The one-dimensional soft-Coulomb model of [He–He–H–H]³⁺

Three electrons on a continuous line repel by w(r) = 1/√(r² + 2.25), in atomic units. Fixed nuclei of charges 2, 2, 1 and 1 at x = −4, −1, 1 and 4 attract each with v(x) = −2/√((x + 4)² + 2.25) − 2/√((x + 1)² + 2.25) − 1/√((x − 1)² + 2.25) − 1/√((x − 4)² + 2.25). E is the lowest doublet, and E′ the lowest quartet. Nuclear repulsion is not included.

Bounds, including those on v, orbital energies and Onsager's cost, are rounded outwards (lower ones down, upper ones up). Gaps and the percentage recovered come from the printed numbers.

Cutting the line at ±12 with Neumann conditions can only lower E, and v ≥ −0.565 outside. With one, two or three electrons out there, their repulsion dropped and the rest bounded as below, the energy is at least −4.138 − 0.565 = −4.703, −2.303 − 2 × 0.565 = −3.433 or −3 × 0.565 = −1.695. So a lower bound for |x| < 12 holds on the whole line, up to −4.703.

At the nuclei, v(−4) = −4/3 − 2/√11.25 − 1/√27.25 − 1/√66.25 = −2.244, v(−1) = −2/√11.25 − 4/3 − 1/√6.25 − 1/√27.25 = −2.521, v(1) = −2/√27.25 − 2/√6.25 − 2/3 − 1/√11.25 = −2.148 and v(4) = −2/√66.25 − 2/√27.25 − 1/√11.25 − 2/3 = −1.594. Inside the cuts, orbitals 1 to 5 have energies of at least −2.303, −1.997, −1.714, −1.451, −1.223. Dropping w gives E ≥ −2 × 2.303 − 1.997 = −6.603.

Onsager: w is positive definite, so the three electrons with countercharges 0.9, 1.2, 0.6 and 0.2 at −4, −1, 1 and 4 have energy ≥ 0, self-terms included. In place of their repulsion, v becomes −1.1/√((x + 4)² + 2.25) − 0.8/√((x + 1)² + 2.25) − 0.4/√((x − 1)² + 2.25) − 0.8/√((x − 4)² + 2.25), at a cost of ½(3 + 0.9² + 1.2² + 0.6² + 0.2²)w(0) + 0.72w(2) + 1.2w(3) + 0.78w(5) + 0.18w(8) ≤ 2.701. The new levels inside the cuts give E ≥ −2 × 1.076 − 0.912 − 2.701 = −5.765, recovering 73% of w's effect (about 1.15).

A preliminary trial state gives E ≤ −5.44. Bazley's inequality w ≥ P[P(w + c)⁻¹P]⁻¹P − c holds for any projection P and shift c > 0. If P keeps the orbital products with energy under the cutoff −5.44 + 3c, all others stay at or above −5.44, and a finite matrix gives the bound. Projected singly, the pairs in the orbitals (1,1,2), even or odd under exchange, would trade means for harmonic means:
pair | number | ⟨w⟩ | 1/⟨1/(w + 0.1)⟩ − 0.1
(1,1) even | 1 | 0.499 | 0.464
(1,2) odd | 1.5 | 0.408 − 0.077 ≈ 0.331 | 0.307
(1,2) even | 0.5 | 0.408 + 0.077 ≈ 0.485 | 0.447
First order is about −6.603 + 0.499 + 1.5 × 0.331 + 0.5 × 0.485 ≈ −5.365. The cutoff −5.14 keeps 29 doublets and gives −5.453. The best trial state's main configurations in the first eight orbitals have these uncertified weights.
orbitals | energy | in that matrix's lowest state | in the best trial state
(1,1,2) | −2 × 2.303 − 1.997 = −6.603 | 0.8500 | 0.8439
(1,2,3) | −2.303 − 1.997 − 1.714 = −6.014 | 0.0917 | 0.0950
(1,1,4) | −2 × 2.303 − 1.451 = −6.057 | 0.0517 | 0.0531
(1,1,5) | −2 × 2.303 − 1.223 = −5.829 | 0.0021 | 0.0022
(1,3,4) | −2.303 − 1.714 − 1.451 = −5.468 | 0.0010 | 0.0012
(2,3,3) | −1.997 − 2 × 1.714 = −5.425 | 0.0007 | 0.0008
(2,2,4) | −2 × 1.997 − 1.451 = −5.445 | 0.0007 | 0.0008
all others | – | 0.0021 | 0.0030

Rayleigh–Ritz with walls at ±12 gives upper bounds, and gaps are relative to w's effect, 1.15.
c | cutoff | Neumann states | lower | upper | gap | time
0.1 | −5.14 | 29 | −5.4521 | −5.4474 | 0.41% | 30 ms
0.3 | −4.54 | 72 | −5.4499 | −5.4485 | 0.12% | 20 ms
0.7 | −3.34 | 300 | −5.44908 | −5.44889 | 0.017% | 60 ms
1.5 | −0.94 | 1415 | −5.448956 | −5.448940 | 0.0014% | 1.0 s
So −5.448956 ≤ E ≤ −5.448940. The trial state has ⟨Σw⟩ ≈ 1.06 and largest natural occupations 1.963, 0.998, 0.034, 0.003, with 0.99, 1.20, 0.72 and 0.09 electrons nearest to x = −4, −1, 1 and 4.

The same method encloses the other state.
state | bound without w (inside the cuts) | main orbitals and weight | lower | upper | minus E
lowest quartet | −6.014 | (1,2,3), 85% | −5.1456036 | −5.1455972 | [0.3033364, 0.3033588]

Moving the four nuclei gives:
spacings | nuclear repulsion | that plus E | E′ − E
2, 1, 2 | 2w(1) + 5w(2) + 4w(3) + 2w(5) = 4.6851 | [−1.70720, −1.70706] | [0.58095, 0.58114]
2.5, 1.5, 2.5 | 2w(1.5) + 5w(2.5) + 4w(4) + 2w(6.5) = 3.8939 | [−1.98928, −1.98918] | [0.41679, 0.41692]
3, 2, 3 | 2w(2) + 5w(3) + 4w(5) + 2w(8) = 3.3026911 | [−2.146265, −2.146248] | [0.3033364, 0.3033588]
3.5, 2.5, 3.5 | 2w(2.5) + 5w(3.5) + 4w(6) + 2w(9.5) = 2.8538 | [−2.23297, −2.23282] | [0.22493, 0.22515]
4.5, 3.5, 4.5 | 2w(3.5) + 5w(4.5) + 4w(8) + 2w(12.5) = 2.2296 | [−2.31154, −2.31142] | [0.13351, 0.13366]
The total falls at each step outwards.